Lower bounds from spin-reflection positivity for a 12-site piece of the triangular lattice in the attractive Hubbard model

The sites, with one orbital each, lie on a triangular grid:

     1   2       3   4
   5       6   7       8
 9  10          11  12

The 13 nearest-neighbour bonds are 1–2, 3–4, 6–7, 9–10, 11–12, 1–5, 2–6, 3–7, 4–8, 5–9, 5–10, 7–11 and 8–12. The Hamiltonian is H = −Σ tᵢⱼhᵢⱼ + U Σ nᵢ↑nᵢ↓, where hᵢⱼ = Σσ (c†ᵢσ cⱼσ + h.c.) hops along a bond. The hopping tᵢⱼ is 0.5 on 4–8 and 8–12, and 1 on the other bonds, with U = −6.

E(N) is the lowest energy of this finite lattice model with N electrons. We certify E(8) and its even neighbours.

Bounds are rounded outwards (lower ones down, upper ones up), unless marked ≈. Differences and percentages come from the printed numbers, and errors marked < are rounded up.

Every multiplet of 8 electrons has a state with four of each spin. Its amplitudes form a 495×495 matrix W, indexed by the up and down occupations a and b. H acts as L(W) = TW + WT + D∘W, where T is the one-body operator for four spinless fermions, ∘ multiplies entries and D(a, b) = −6a·b. So D is minus a Gram matrix.

Replacing a Hermitian W by |W| can't raise that term and changes no other, so some lowest state has W₀ ⪰ 0 (Lieb). If W ≻ 0 and L(W) ⪰ eW, then E(8) tr(W₀W) = tr(W₀L(W)) ≥ e tr(W₀W). This matrix form of Barta's bound needs only 495×495 factorizations for 245,025 amplitudes. The one-electron levels are −2.2435, −2.0209, −1.3247, −1, −0.6917, −0.1153, 0.5536, 1 (twice), 1.0692, 1.7035 and 2.0698. W = 1 has L(W) = 2T − 24, so the lowest four give e ≈ 2×(−6.5891) − 24 = −37.1782. The best determinant found gives −27.12831 and a converged Lanczos vector −28.52397. Errors below are measured from the latter, as shares of the correlation energy between the two, 1.39566.

The matrix exp(−βT) is a number-projected BCS state, and multiplying its entries by exp(−gD), a Gutzwiller factor, keeps it positive. With tr W² = 1 and δ = 10⁻⁷ added to the diagonal, the largest e and the Rayleigh quotient bracket E(8) (a dash is below −100):

β | g = 0 | g = 0.05 | g = 0.1 | g = 0.2 | g = 0.3
0.15 | [−32.4, −26.5] | [−33.5, −26.0] | [−34.3, −25.6] | [−35.5, −24.9] | [−36.3, −24.5]
0.3 | [−29.8, −27.58] | [−30.8, −27.2] | [−32.0, −26.7] | [−34.0, −25.7] | [−35.3, −25.0]
0.4 | [−41, −27.60] | [−29.43, −27.67] | [−30.8, −27.3] | [−33.2, −26.2] | [−34.8, −25.3]
0.7 | [–, −26.2] | [−44, −27.62] | [−29.9, −28.01] | [−31.3, −27.2] | [−33.5, −26.1]
1.5 | [–, −23.4] | [−73, −25.9] | [−41, −27.57] | [−31.6, −28.11] | [−32.2, −27.0]
3 | [–, −22.3] | [−85, −25.1] | [−52, −26.9] | [−37.5, −28.08] | [−36.0, −27.1]

The best lower bound here, at β = 0.4 and g = 0.05, errs by 65%, and the best upper bound, at β = 1.5 and g = 0.2, by 30%. Lanczos vectors grown from W = 1 needn't be positive, so δ is tuned for their lower bounds.

steps | least eigenvalue of W | δ | E(8) ≥ | error | E(8) ≤ | error
4 | −0.004 | 0.03 | −29.97 | 104% | −27.708 | 58%
8 | −0.02 | 0.1 | −31.91 | 243% | −28.318 | 15%
12 | −0.01 | 0.3 | −34.30 | 414% | −28.467 | 4.1%
16 | −0.01 | 0.1 | −34.35 | 417% | −28.511 | 0.93%
24 | −6×10⁻⁴ | 0.003 | −32.29 | 270% | −28.52363 | 0.024%
32 | −10⁻⁴ | 3×10⁻⁴ | −31.53 | 215% | −28.52395 | 0.0014%
48 | −4×10⁻⁶ | 3×10⁻⁵ | −30.26 | 124% | −28.52397 | <0.0008%

After 122 Lanczos steps, W's eigenvalues begin 0.545, 0.307, 0.262, 0.247 and 0.212, and three of the 495 are below 10⁻⁷. With δ = 10⁻¹⁰ it proves −28.52402 ≤ E(8) ≤ −28.52397, in 3.0 s. Other sectors go the same way.

N | size of W | free electrons | E(N) ≥ | E(N) ≤ | E(N) − E(N − 2)
2 | 12 | −4.4870 | −7.6326 | −7.6325 | –
4 | 66 | −8.5288 | −14.9828 | −14.9827 | [−7.3503, −7.3501]
6 | 220 | −11.1782 | −21.8508 | −21.8507 | [−6.8681, −6.8679]
8 | 495 | −13.1782 | −28.5241 | −28.5239 | [−6.6734, −6.6731]
10 | 792 | −14.5616 | −34.8831 | −34.8830 | [−6.3592, −6.3589]
12 | 924 | −14.7922 | −40.9257 | −40.9252 | [−6.0427, −6.0421]

So at N = 8 the next pair costs 0.3139 to 0.3145 more than the last, against 0.6166 for free electrons.